Certified bond orders and charges of cytosine in the Hubbard model

The molecule is C₄H₅N₃O, with the SMILES NC1=NC(=O)NC=C1. Its eight heavy atoms, numbered in that order, have one π orbital each, and the eight bonds are 1–2–3–4–5, 6–7–8, 2–8 and 4–6. The Hamiltonian is H = −t Σ hᵢⱼ + Σ εᵢnᵢ + U Σ nᵢ↑nᵢ↓, where hᵢⱼ = Σσ (c†ᵢσ cⱼσ + h.c.) hops along a bond. Here t = 1 and U = 6, so energies are in units of t. The site energy εᵢ is −4.5 on nitrogens 1 and 6, −0.5 on nitrogen 3, −1 on oxygen 5, and 0 elsewhere.

Consider the lowest state of this finite lattice model with 10 π electrons and total spin S = Sᶻ = 0, or the equal mixture if there are several. We bound its expectation values of 12 local operators X, such as h₄₅, n₁, n₇↑n₇↓ and S₇·S₈. A bond's order is ⟨hᵢⱼ⟩/2.

Bounds are rounded outwards (lower ones down, upper ones up, after a tiny safety margin that can shift even round values). Ratios and percentages come from the printed numbers.

The Hückel levels are −4.939, −4.732, −1.907, −1.441, −0.818, 0.471, 1.080 and 1.786, so 10 free electrons close a shell below a gap of 1.289. Atom by atom, the frontier orbitals are (0.02, −0.07, −0.53, −0.10, 0.54, −0.09, 0.44, 0.45) at −0.818 and (0.12, −0.57, 0.26, 0.32, −0.22, −0.19, 0.62, −0.10) at 0.471. A Lanczos vector of spin 0 over 3136 determinants shows that the lowest singlet has ⟨H⟩ ≤ −10.4744, against −9.7806 for the best determinant found, a correlation energy of 0.6938. So that singlet's ⟨X⟩ lies between the least and greatest values over all moments that obey its ceiling on ⟨H⟩, make ⟨A†B⟩ a positive semidefinite matrix, and have ⟨A†Z⟩ = 0 for Z = Σnᵢ − 10 and the total Sᶻ and S⁺. They are also invariant under spin rotations. A and B run over 1, cᵢσ, nᵢ, nᵢ↑nᵢ↓, cᵢ↑cᵢ↓ and the spins Sᵢ and the families below, together with adjoints, spin-rotated images and i ↔ j.

level | added | moments | ⟨H⟩ ≥ | room under the ceiling | room/correlation energy | seconds for all X
1 | nᵢ↓cᵢ↑ on the 8 atoms | 296 | −11.1148 | 0.6404 | 92% | 3.2
2 | Sᶻᵢcⱼ↑ + S⁻ᵢcⱼ↓ on the 8 bonds; Sᶻᵢcₖ↑ + S⁻ᵢcₖ↓ on the 10 pairs i, k two bonds apart | 1189 | −10.5726 | 0.0982 | 14% | 58
3 | three-site density matrices, ρ ⪰ 0 on the 10 connected triples; c†ᵢσ cⱼσ′ and cᵢσ cⱼσ′ on the 8 bonds; Sᵢ×Sⱼ on the 8 bonds | 1973 | −10.5472 | 0.0728 | 10% | 210
4 | stationarity conditions, ⟨[H, A†B]⟩ = 0, true of any eigenstate, for A and B of the form cᵢ↑ or nᵢ↓cᵢ↑ | 2029 | −10.5393 | 0.0649 | 9.4% | 240

Each end of each interval on ⟨X⟩ has its own verified certificate.

X | free electrons | level 1 | level 2 | level 3 | level 4 | trial state
h₁₂ | 0.471 | [−0.30, 1.21] | [0.16, 0.73] | [0.206, 0.683] | [0.387, 0.502] | 0.449
h₂₃ | 1.316 | [−0.16, 1.68] | [0.56, 1.34] | [0.628, 1.295] | [0.748, 1.125] | 0.988
h₂₈ | 1.085 | [−0.18, 1.65] | [0.25, 1.07] | [0.298, 0.999] | [0.360, 0.867] | 0.570
h₄₅ | 1.300 | [−0.09, 1.77] | [0.58, 1.40] | [0.658, 1.352] | [0.795, 1.150] | 1.068
h₆₇ | 0.552 | [−0.27, 1.27] | [0.16, 0.73] | [0.203, 0.671] | [0.366, 0.532] | 0.415
h₄₅ − h₆₇ | 0.748 | [−0.87, 1.62] | [0.06, 1.04] | [0.158, 0.991] | [0.349, 0.737] | 0.653
n₁ | 1.957 | [1.56, 2.01] | [1.838, 1.993] | [1.862, 1.989] | [1.913, 1.954] | 1.945
n₄ | 0.670 | [0.70, 1.37] | [0.89, 1.12] | [0.911, 1.095] | [0.984, 1.027] | 1.001
n₁↑n₁↓ | 0.957 | [0.57, 1.01] | [0.839, 0.993] | [0.862, 0.989] | [0.914, 0.954] | 0.945
n₇↑n₇↓ | 0.129 | [−0.01, 0.36] | [0.021, 0.156] | [0.027, 0.143] | [0.061, 0.095] | 0.072
S₆·S₇ | −0.029 | [−0.51, 0.51] | [−0.102, 0.035] | [−0.073, 0.023] | [−0.054, 0.012] | −0.007
S₇·S₈ | −0.241 | [−0.75, 0.75] | [−0.67, −0.28] | [−0.655, −0.339] | [−0.633, −0.365] | −0.571

Level 2 proves that bond 4–5 has a higher order than 6–7 and that the interaction lowers ⟨S₇·S₈⟩. Level 4 proves that the interaction lowers ⟨n₇↑n₇↓⟩. Subtracting level 4's intervals of h₄₅ and h₆₇ would give [0.263, 0.784], 1.34 times as wide as bounding the difference itself. Stationarity narrows the intervals by 15% for S₇·S₈ up to 77% for n₄.

A worse trial state raises the ceiling. At level 3 the interval for h₆₇ then grows like this:

ceiling raised by | room | interval | width/√room
0 | 0.0728 | [0.203, 0.671] | 1.7
0.07 | 0.1428 | [0.104, 0.760] | 1.7
0.2 | 0.2728 | [−0.032, 0.877] | 1.7
1 | 1.0728 | [−0.524, 1.303] | 1.8

From the first row to the third, the width goes as the room to the power 0.50, near the ½ expected if the least energy at fixed ⟨X⟩ is quadratic in ⟨X⟩.